10 repelling beads joined by 15 springs

Classical beads a to j move in three dimensions. Each of the springs ab, ah, aj, bc, bf, bi, cd, de, dj, ef, ei, fg, fj, gh, hi has the energy r²/2, and each of the 45 pairs of beads adds 1/r², r being their distance. Springs can cross. Enclose the lowest energy E₀.

Bounds are rounded outwards (lower ones down, upper ones up), the best c down, and energies in other dimensions up. Unless stated otherwise, gaps come from the printed bounds.

For any w > 0, 1/r² ≥ m(w) − wr²/2 with m = √(2w), and equality at w = 2/r⁴. Giving each pair a weight w leaves Σ m(w) plus a quadratic form in the positions, with the matrix Ω = L − L(w), where L is the springs' graph Laplacian and L(w) that of the weights. So Ω ⪰ 0 proves E₀ ≥ Σ m(w).

Equal weights. The degrees are 3, 4, 2, 3, 3, 4, 2, 3, 3, 3, and det(λ − L) = λ(λ − 2)³(λ − 3)(λ − 4)(λ − 5)(λ³ − 12λ² + 41λ − 32). Its lowest nonzero root, 1.1049, must cover the eigenvalue 10w of L(w), so w = 0.1104 (rounded down) and E₀ ≥ 21.14.

Paths. There are 15, 24, 6 pairs at graph distances D = 1, 2, 3. Try w = c/D⁴. By Cauchy–Schwarz a pair's r² is at most D times the sum of r² along a shortest path, so it loads each spring there by c/D³, shared equally among such paths. The loads, divided by c, are
bc fg: 1 + 4/8 + 2/27 = 1.5741
bf: 1 + 4/8 + (7/5)/27 = 1.5519
ah de dj hi: 1 + 3/8 + (7/5)/27 = 1.4269
aj ei: 1 + 3/8 + (13/10)/27 = 1.4231
ab bi ef fj: 1 + 3/8 + (11/10)/27 = 1.4157
cd gh: 1 + 3/8 = 1.375
Loads up to 1 keep Ω ⪰ 0, so c ≈ 0.6353. The unrounded c gives m ≈ 1.1272, 0.2818, 0.1252 and E₀ ≥ 24.42. Testing Ω directly allows c = 0.7512, for 26.55.

Free weights. E is convex in the Gram matrix of the beads, so its minimum in 9 dimensions is easy to find, and its unrounded distances give the best w, here rounded down.
pairs | D | r | w | m | r in 3D
ab bi ef fj | 1 | 1.354 | 0.594 | 1.0900 | 1.29
ah de dj hi | 1 | 1.398 | 0.523 | 1.0227 | 1.43
aj ei | 1 | 1.414 | 0.5 | 1.0000 | 1.46
bc fg | 1 | 1.406 | 0.511 | 1.0109 | 1.40
bf | 1 | 1.465 | 0.434 | 0.9317 | 1.57
cd gh | 1 | 1.331 | 0.637 | 1.1287 | 1.31
ac ci eg gj | 2 | 2.378 | 0.0625 | 0.3536 | 2.39
ad di eh hj | 2 | 2.348 | 0.0657 | 0.3625 | 2.44
af be bj fi | 2 | 1.726 | 0.225 | 0.6708 | 1.67
ag ce cj gi | 2 | 2.070 | 0.108 | 0.4648 | 2.06
ai ej | 2 | 1.918 | 0.147 | 0.5422 | 2.07
bd fh | 2 | 1.819 | 0.182 | 0.6033 | 1.73
bg cf | 2 | 2.311 | 0.07 | 0.3742 | 2.46
bh df | 2 | 1.832 | 0.177 | 0.5950 | 1.75
ae ij | 3 | 2.383 | 0.062 | 0.3521 | 2.53
cg | 3 | 3.534 | 0.0128 | 0.1600 | 3.68
ch dg | 3 | 3.165 | 0.0199 | 0.1995 | 3.14
dh | 3 | 3.043 | 0.0233 | 0.2159 | 3.11
Ω has the diagonal 0.713, 0.988, 0.408, 0.783, 0.713, 0.988, 0.408, 0.783, 0.713, 0.713, and exact elimination finds only the positive pivots 0.713, 0.757, 0.131, 0.284, 0.08, 0.130, 0.005, 0.008, 0.002. So E₀ ≥ 28.77. Weights of 14 digits (<0.01 s) give 28.79, and with the best of 150 descents in 3D,
28.79 ≤ E₀ ≤ 28.91.

Relative to the upper bound, the gap is 27% with equal weights, 16% with paths, 8.2% with the best c and 0.42% with free weights. The relaxed optimum spans 4 dimensions (numerically), with Σx² = 10.4, 3.68, 3.52, 1.08 along its principal axes. The trial has Σx² = 10.9, 4.29, 4.02. Of the gap, from unrounded values, 16.5% is the quadratic form Ω, and the tangents lose 83.5%, led by the rows of ab (20.5%), ai (12.2%) and bf (8.9%). The best energies found in 1D (50.94) and in 2D (32.02) obey the same bound.